Free energy of the hard-core lattice gas on the kagome lattice with second neighbours

The infinite kagome lattice with second neighbours has sites A, B and C in each cell (x,y). With a bare letter meaning cell 0, the bonds of type 1 are the translates of A–B, A–B(−1,0), A–C, A–C(0,−1), B–C and B–C(1,−1); those of type 2 are the translates of A–B(0,−1), A–B(−1,1), A–C(−1,0), A–C(1,−1), B–C(1,0) and B–C(0,−1). Each site holds n = 0 or 1 particles. The Boltzmann weight has a factor (1 − nᵢnⱼ) for each bond of type 1 and (1/2)^(nᵢnⱼ) for each bond of type 2. Z sums these weights on a box of N sites with free boundaries. Bound p = lim (ln Z)/N, which is −βf per site.

Bounds are rounded outwards (lower ones down, upper ones up). Gaps and percentages come from the printed numbers.

Give the states 0, 1 independent probabilities (1, 0) on A and B; (1/2, 1/2) on C, which breaks no exclusion. Its mean log weight is zero, so its entropy gives p ≥ 0.2310 (Gibbs–Bogoliubov).

Order the sites by y, then x, then letter, and write the weight as a product of one factor W per site, which depends on that site and on a few earlier ones, its shield. Summing over the last site turns its W into a number R(shield), and so on backwards, so each site multiplies Z by between min R and max R. Moving a positive factor from some sites in one W to their translates in another leaves p unchanged, and can make R more even. Each site is numbered 0, and its shield 1, 2, … is the first k of its list, but always includes those before the semicolon, with which it interacts.
A: C(−1,0), B(−1,0), C(1,−1), C(0,−1), B(0,−1); A(1,−1), C(2,−1), B(1,−1), C(−2,0), A(2,−1), A(−1,0), C(3,−1)
B: A, C(1,−1), A(1,−1), C(0,−1); C(2,−1), B(−1,0), B(1,−1), C(−1,0), A(2,−1), C(3,−1), B(2,−1), C(−2,0)
C: B, A, B(−1,0); C(−1,0), C(1,−1), C(2,−1), B(1,−1), C(−2,0), A(−1,0), A(2,−1), C(3,−1), B(2,−1)
States that break an exclusion within the shield cannot occur, and are left out.

With nothing moved, only the sites that interact with site 0 matter.
A: With the exclusion already obeyed on 1–2, 2–4 and 4–5, W = (1 − n₀n₂)(1 − n₀n₄) · (1/2)^(n₀n₁ + n₀n₃ + n₀n₅), so R(00000) = 2, R(00001) = R(00100) = R(10000) = 1 + 1/2 = 3/2, R(00101) = R(10001) = R(10100) = 1 + 1/4 = 5/4, R(10101) = 1 + 1/8 = 9/8, and otherwise R = 1.
B: With the exclusion already obeyed on 2–3 and 1–4, W = (1 − n₀n₁)(1 − n₀n₂) · (1/2)^(n₀n₃ + n₀n₄), so R(0000) = 2, R(0001) = R(0010) = 1 + 1/2 = 3/2, R(0011) = 1 + 1/4 = 5/4, and otherwise R = 1.
C: With the exclusion already obeyed on 1–2 and 2–3, W = (1 − n₀n₁)(1 − n₀n₂) · (1/2)^(n₀n₃), so R(000) = 2, R(001) = 1 + 1/2 = 3/2, R(010) = R(100) = R(101) = 1.
Hence 1 × 1 × 1 ≤ e^(3p) ≤ 2 × 2 × 2, and 0.000 ≤ p ≤ 0.694.

At k = 3, move factors from 2 of A to 0 of B; 4 of A to 0 of C; 1 of B to 0 of A; 2 of B to 0 of C; 2 of C to 0 of A; 1 of C to 0 of B and 1,2 of B to 0,3 of A.
A: With the exclusion already obeyed on 1–2, 2–4 and 4–5, W = (1 − n₀n₂)(1 − n₀n₄) · (1/2)^(n₀n₁ + n₀n₃ + n₀n₅) · (13/9)^(−2n₀ + n₂ + n₄) · (17/9)^(n₀n₃), so R(00000) = 1 + 0.479 = 1.479, R(00001) = R(10000) = 1.240, R(00100) = 1.453, R(00101) = R(10100) = 1.226, R(10001) = 1.120, R(10101) = 1 + 0.113 = 1.113, and otherwise R = 1.444.
B: With the exclusion already obeyed on 2–3 and 1–4, W = (1 − n₀n₁)(1 − n₀n₂) · (1/2)^(n₀n₃ + n₀n₄) · (9/13)^(2n₀ − n₁ − n₂) · (9/17)^(n₁n₂), so R(0000) = 1 + 81/169 = 250/169, R(0001) = R(0010) = 1 + 81/338 = 419/338, R(0011) = 1 + 81/676 = 757/676, R(1100) = 169/153, and otherwise R = 13/9.
C: With the exclusion already obeyed on 1–2 and 2–3, W = (1 − n₀n₁)(1 − n₀n₂) · (1/2)^(n₀n₃) · (9/13)^(2n₀ − n₁ − n₂), so R(000) = 1 + 81/169 = 250/169, R(001) = 1 + 81/338 = 419/338, R(010) = R(100) = R(101) = 13/9.
Hence, rounding outwards, 1.113 × 169/153 × 419/338 ≤ e^(3p) ≤ 1.480 × 250/169 × 250/169, and 0.140 ≤ p ≤ 0.392.

Next, arbitrary moved factors are optimized for each side separately, the lower one by a local search. The upper bound is then the Markov entropy decomposition, which replaces the entropy per site by that of a site given its shield. Gaps are relative to Δ ≈ 0.342, the midpoint of the best bounds.
k | shield states | p ≥ | p ≤ | gap/Δ | time
3 | 30 | 0.330 | 0.383 | 15% | 0.2 s
4 | 33 | 0.330 | 0.370 | 12% | 0.2 s
5 | 47 | 0.331 | 0.365 | 9.9% | 0.2 s
6 | 71 | 0.333 | 0.351 | 5.3% | 0.2 s
8 | 198 | 0.3397 | 0.3437 | 1.2% | 0.3 s
10 | 464 | 0.3413 | 0.3431 | 0.53% | 0.8 s
12 | 1,276 | 0.34158 | 0.34226 | 0.20% | 5 s

Adding A(1,−1) for A, B(−1,0) for B and C(2,−1) for C at k = 6 divides the gap by 1.9, while adding C(2,−1) for B and C(1,−1) for C at k = 5 removes 15% of it. The Bethe approximation, 0.3566, lies 4.2% of Δ above the best upper bound. At k = 10, the upper bound is 0.694 with nothing moved, 0.3893 with one-site factors, 0.3437 with pairs and 0.3431 with triples, as with all factors.

The local distribution that attains the k = 12 upper bound has, uncertified, ⟨nᵢnⱼ⟩ = 0.021 on type 2 and ⟨nᵢ⟩ = 0.172, against 0 and 0.167 in the product state. With an added weight w^(nᵢ) for each site, w = 10/11 gives p ≤ 0.32607 and w = 11/10 gives p ≤ 0.35888. As p is convex in ln w, with slope ⟨nᵢ⟩, chords to p ≥ 0.34158 prove 0.162 ≤ ⟨nᵢ⟩ ≤ 0.182, averaged over sites.